Casimir bounds for Cr₅ as a 5-site fragment of the triangular lattice

All 5 sites are Cr³⁺ (s = 3/2). H = Σ J Sᵢ·Sⱼ over 6 bonds (model values, cm⁻¹):
J = 6 on 1–2, 3–4
J = 4 on 2–3, 2–4, 3–5, 4–5
Bound E₀, the lowest of its 1024 energies, by splitting H into solvable pieces.

Bounds are rounded outwards (lower ones down, upper ones up). Gaps, the slack and its shares come from the printed numbers.

If H is a sum of pieces, E₀ is at least the sum of their lowest eigenvalues. S(A) sums the spins on the sites A, so S(A)² = Σ s(s+1) + 2Σ Sᵢ·Sⱼ. Two such spins of sizes a and b, coupled to c (written a ⊗ b → c), have S(A)·S(B) = [c(c+1) − a(a+1) − b(b+1)]/2. Images are under (3 4).

Minimizing each bond, E₀ ≥ −2×6×(3/2)×(3/2 + 1) − 4×4×(3/2)×(3/2 + 1) = −105. That would need S₂·S(1,3,4) = −3×3.75 = −11.25, below its minimum −8.25.

A star is a site with some of its neighbours. A linear program shares the couplings among stars:
  2 S₂·S(1,3,4) ≥ −2×(3/2)×(9/2 + 1) = −16.5
  2 S₂·S(1,3) ≥ −2×(3/2)×(3 + 1) = −12; likewise S₂·S(1,4)
  3 S₃·S(4,5) ≥ −3×(3/2)×(3 + 1) = −18; likewise S₄·S(3,5)
  S₅·S(3,4) ≥ −(3/2)×(3 + 1) = −6
Pairs in several pieces get their full J: 3×2 = 6 on 1–2; 2×2 = 4 on 2–3; 2×3 = 6 on 3–4; 3 + 1 = 4 on 3–5 (and pairs equivalent by symmetry). So E₀ ≥ −16.5 − 2×12 − 2×18 − 6 = −82.5. No weights do better: ⟨Sᵢ·Sⱼ⟩ = −3.75 on 1–2; −2.25 on 2–3, 2–4; −3 on 3–4, 3–5, 4–5 obeys all such inequalities at this energy. But it makes S(3,4,5)² = 11.25 + 2×(−3×3) = −6.75, below its minimum 0.75.

Adding triangles:
  2 S₂·S(1,3) ≥ −2×(3/2)×(3 + 1) = −12; likewise S₂·S(1,4)
  S(2,3,4)² ≥ (1/2)×(3/2) = 0.75
  2 S(3,4,5)² ≥ 2×(1/2)×(3/2) = 1.5
  2 S₁·S₂ ≥ −2×(3/2)×(3/2 + 1) = −7.5
Pairs in several pieces get their full J: 3×2 = 6 on 1–2; 2×2 = 4 on 2–3; 4 + 2 = 6 on 3–4 (and pairs equivalent by symmetry). Subtract the squares' s(s+1) terms, 9×3.75 = 33.75. So E₀ ≥ −2×12 + 0.75 + 1.5 − 7.5 − 33.75 = −63. Bicliques such as S(2,5)·S(3,4) gain nothing.

S(A)², S(B)² and S(A)·S(B) commute, so mixed pieces are solvable too, bonded or not:
  4 S₂·S(1,3,4) + (2/3) S(1,3,4)² is least at 3/2 ⊗ 9/2 → 3: 4×(−33/4) + (2/3)×(99/4) = −33/2
  −(4/3) S₁·S(3,4) + (1/3) S(3,4)² is least at 3/2 ⊗ 3 → 9/2: −(4/3)×(9/2) + (1/3)×12 = −2
  2 S(3,4,5)² ≥ 2×(1/2)×(3/2) = 3/2
  2 S₁·S₂ ≥ −2×(3/2)×(3/2 + 1) = −15/2
Pairs in several pieces get their full J: 4 + 2 = 6 on 1–2; 4/3 − 4/3 = 0 on 1–3; 4 + 4/3 + 2/3 = 6 on 3–4. Subtract the squares' s(s+1) terms, (26/3)×(15/4) = 65/2. So E₀ ≥ −33/2 − 2 + 3/2 − 15/2 − 65/2 = −57.

Any state's mean energy bounds E₀ from above. A collinear state with 2, 5 down frustrates 3–4 and gives −13.5 − 4×9 + 13.5 = −36. In a coupled state Sᵢ acts as gᵢS(A) (projection theorem), with g = 1 at first. Joining A to B adds the energy K times the product S(A)·S(B), where K = Σ J gᵢgⱼ over the bonds between them:
  Align S(2,5) to 3: g = 1/2.
  S₃ with S₄, 3/2 ⊗ 3/2 → 2: product (6 − 3.75 − 3.75)/2 = −0.75, K = 6, energy −4.5; g scales by 1/2 and 1/2.
  S₁ with S(3,4), 3/2 ⊗ 2 → 7/2: product (15.75 − 3.75 − 6)/2 = 3, K = 0, energy 0; g scales by (3.75 + 3)/15.75 = 3/7 and 4/7.
  S(1,3,4) with S(2,5), 7/2 ⊗ 3 → 1/2: product (0.75 − 15.75 − 12)/2 = −13.5, K = 6×(3/7)×(1/2) + 4×4×(2/7)×(1/2) = 25/7, energy −675/14.
So E₀ ≤ −4.5 − 675/14 = −369/7, with S = 1/2.

method | certified E₀ | relative gap to −54.238
6 bonds | ≥ −105.000 | 94%
+ 13 stars | ≥ −82.500 | 52%
+ 2 triangles | ≥ −63.000 | 16%
+ 1 biclique | ≥ −63.000 | 16%
4 pieces as above | ≥ −57.000 | 5.1%
SDP, ⟨O†O⟩ ≥ 0 for O linear in the spins (7 moments, <0.1 s) | ≥ −65.001 | 20%
SDP, O quadratic (41 moments, <0.1 s) | ≥ −54.855 | 1.1%
collinear | ≤ −36.000 | 34%
coupled | ≤ −52.714 | 2.8%
diagonalization (blocks ≤ 36, <0.1 s) | −54.239 to −54.238 | 0

Uncertified ⟨Sᵢ·Sⱼ⟩, averaged over images, in the ground state (coupled state in brackets): −3.22 (−2.89) on 1–2, −1.66 (−1.93) on 2–3, −0.75 (−0.75) on 3–4, −2.15 (−1.93) on 3–5. The last split's slack, −54.238 + 57 = 2.762, divides among its pieces by how far their means in that state (from unrounded correlations) exceed their minima:
piece | mean | minimum | share with images
2 S₁·S₂ | −6.44 | −7.5 | 38%
2 S(3,4,5)² | 2.34 | 1.5 | 30%
4 S₂·S(1,3,4) + (2/3) S(1,3,4)² | −16.02 | −16.5 | 17%
−(4/3) S₁·S(3,4) + (1/3) S(3,4)² | −1.62 | −2 | 14%
Rounding makes the shares total 99%.

Diagonalization finds S = 1/2 for the ground state. It puts other total spins, led by 3/2, above −50.015, so at least 4.223 cm⁻¹ higher.